Euler–Rayleigh sums for a confined well in three dimensions

(a) A particle in three dimensions is kept in r < 1, with ∂ψ/∂n = −ψ at r = 1. It has H = p² − λv, with ħ = 1 and v = (1 − r)(1 + 2r). Enclose the coupling λ₁ above which it has a negative level. Also bound the next such coupling λ₂ with the same symmetry.
(b) As in (a), with v = (1 − r)(1 + 3r).
(c) As in (a), with v = (1 − r)(1 + 4r).

Bounds are rounded outwards (lower ones down, upper ones up). Gaps and percentages come from the rounded numbers as printed.

(a) The lowest state f is radial. Here ∇²f = f″ + 2f′/r, with weight r². The wall sets f′(1) = −f(1). The regular solution of −∇²f = λvf is Σ(−λ)ᵏfₖ, with f₀ = 1, and each rⁿ in vfₖ puts rⁿ⁺²/((n + 2)(n + 3)) into fₖ₊₁. With cₖ = fₖ(1) + fₖ′(1), Σ(−λ)ᵏcₖ is entire of order ½ and equals Π(1 − λ/λⱼ). Newton's identities give sₖ = Σλⱼ⁻ᵏ, and sₖ^(−1/k) < λ₁ < sₖ₋₁/sₖ.

Order 1:
  f₁ = r²/6 + r³/12 − r⁴/10
  c₁ = 1/2 + 1/3 − 1/2 = 1/3
  s₁ = c₁ = 1/3
so λ₁ ≥ 3.

Order 2:
  f₂ = r⁴/120 + r⁵/120 − r⁶/120 − r⁷/210 + r⁸/360
  c₂ = 1/24 + 1/20 − 7/120 − 4/105 + 1/40 = 17/840
  s₂ = c₁s₁ − 2c₂ = 1/9 − 17/420 = 89/1260
so λ₁ ≥ 3.762 and λ₁ ≤ 4.72.

Order 3:
  f₃ = r⁶/5040 + r⁷/3360 − r⁸/4320 − r⁹/3024 + 37r¹⁰/277200 + 31r¹¹/332640 − r¹²/28080
  c₃ = 1/720 + 1/420 − 1/480 − 5/1512 + 37/25200 + 31/27720 − 1/2160 = 31/61600
  s₃ = c₁s₂ − c₂s₁ + 3c₃ = 89/3780 − 17/2520 + 93/61600 = 30451/1663200
so λ₁ ≥ 3.7941 and λ₁ ≤ 3.8581.

So 3.7941 ≤ λ₁ ≤ 3.8581, a gap of 1.7% of λ₁ itself. Numerically (uncertified) λ₁ ≈ 3.79663. On the same scale the lower bounds 3.0000, 3.7620 and 3.7941 miss it by 21%, 0.91% and 0.067%, and the upper bounds 4.7200 and 3.8581 by 24% and 1.6%.

Removing the first term from s₂, which works best, gives λ₂ ≥ (89/1260 − 1/3.8581²)^(−1/2) ≥ 17, against about 30.9 (uncertified).

(b) Order 1:
  f₁ = r²/6 + r³/6 − 3r⁴/20
  c₁ = 1/2 + 2/3 − 3/4 = 5/12
  s₁ = c₁ = 5/12
so λ₁ ≥ 2.4.

Order 2:
  f₂ = r⁴/120 + r⁵/60 − 19r⁶/2520 − r⁷/70 + r⁸/160
  c₂ = 1/24 + 1/10 − 19/360 − 4/35 + 9/160 = 311/10080
  s₂ = c₁s₁ − 2c₂ = 25/144 − 311/5040 = 47/420
so λ₁ ≥ 2.989 and λ₁ ≤ 3.724.

Order 3:
  f₃ = r⁶/5040 + r⁷/1680 + r⁸/90720 − r⁹/1134 + r¹⁰/369600 + 31r¹¹/73920 − r¹²/8320
  c₃ = 1/720 + 1/210 + 1/10080 − 5/567 + 1/33600 + 31/6160 − 1/640 = 18589/19958400
  s₃ = c₁s₂ − c₂s₁ + 3c₃ = 47/1008 − 311/24192 + 18589/6652800 = 181/4950
so λ₁ ≥ 3.0128 and λ₁ ≤ 3.0604.

So 3.0128 ≤ λ₁ ≤ 3.0604, a gap of 1.6% of λ₁ itself. Numerically (uncertified) λ₁ ≈ 3.01463. On the same scale the lower bounds 2.4000, 2.9890 and 3.0128 miss it by 20%, 0.85% and 0.061%, and the upper bounds 3.7240 and 3.0604 by 24% and 1.5%.

Removing the first term from s₂, which works best, gives λ₂ ≥ (47/420 − 1/3.0604²)^(−1/2) ≥ 13.9, against about 25.3 (uncertified).

(c) Order 1:
  f₁ = r²/6 + r³/4 − r⁴/5
  c₁ = 1/2 + 1 − 1 = 1/2
  s₁ = c₁ = 1/2
so λ₁ ≥ 2.

Order 2:
  f₂ = r⁴/120 + r⁵/40 − r⁶/360 − r⁷/35 + r⁸/90
  c₂ = 1/24 + 3/20 − 7/360 − 8/35 + 1/10 = 11/252
  s₂ = c₁s₁ − 2c₂ = 1/4 − 11/126 = 41/252
so λ₁ ≥ 2.479 and λ₁ ≤ 3.074.

Order 3:
  f₃ = r⁶/5040 + r⁷/1120 + 7r⁸/12960 − 23r⁹/15120 − 2r¹⁰/3465 + 31r¹¹/27720 − r¹²/3510
  c₃ = 1/720 + 1/140 + 7/1440 − 23/1512 − 2/315 + 31/2310 − 1/270 = 103/66528
  s₃ = c₁s₂ − c₂s₁ + 3c₃ = 41/504 − 11/504 + 103/22176 = 1423/22176
so λ₁ ≥ 2.4978 and λ₁ ≤ 2.5355.

Order 4:
  f₄ = r⁸/362880 + r⁹/60480 + r¹⁰/45360 − r¹¹/38016 − 3643r¹²/77837760 + r¹³/33264 + 1163r¹⁴/45405360 − r¹⁵/45045 + r¹⁶/238680
  c₄ = 1/40320 + 1/6048 + 11/45360 − 1/3168 − 3643/5987520 + 1/2376 + 1163/3027024 − 16/45045 + 1/14040 = 2939/99066240
  s₄ = c₁s₃ − c₂s₂ + c₃s₁ − 4c₄ = 1423/44352 − 451/63504 + 103/133056 − 2939/24766560 = 997793/38918880
so λ₁ ≥ 2.49907 and λ₁ ≤ 2.50289.

So 2.49907 ≤ λ₁ ≤ 2.50289, a gap of 0.15% of λ₁ itself. Numerically (uncertified) λ₁ ≈ 2.499195. On the same scale the lower bounds 2.00000, 2.47900, 2.49780 and 2.49907 miss it by 20%, 0.81%, 0.056% and 0.0050%, and the upper bounds 3.07400, 2.53550 and 2.50289 by 23%, 1.5% and 0.15%.

Removing the first term from s₂, which works best, gives λ₂ ≥ (41/252 − 1/2.50289²)^(−1/2) ≥ 18, against about 21.5 (uncertified).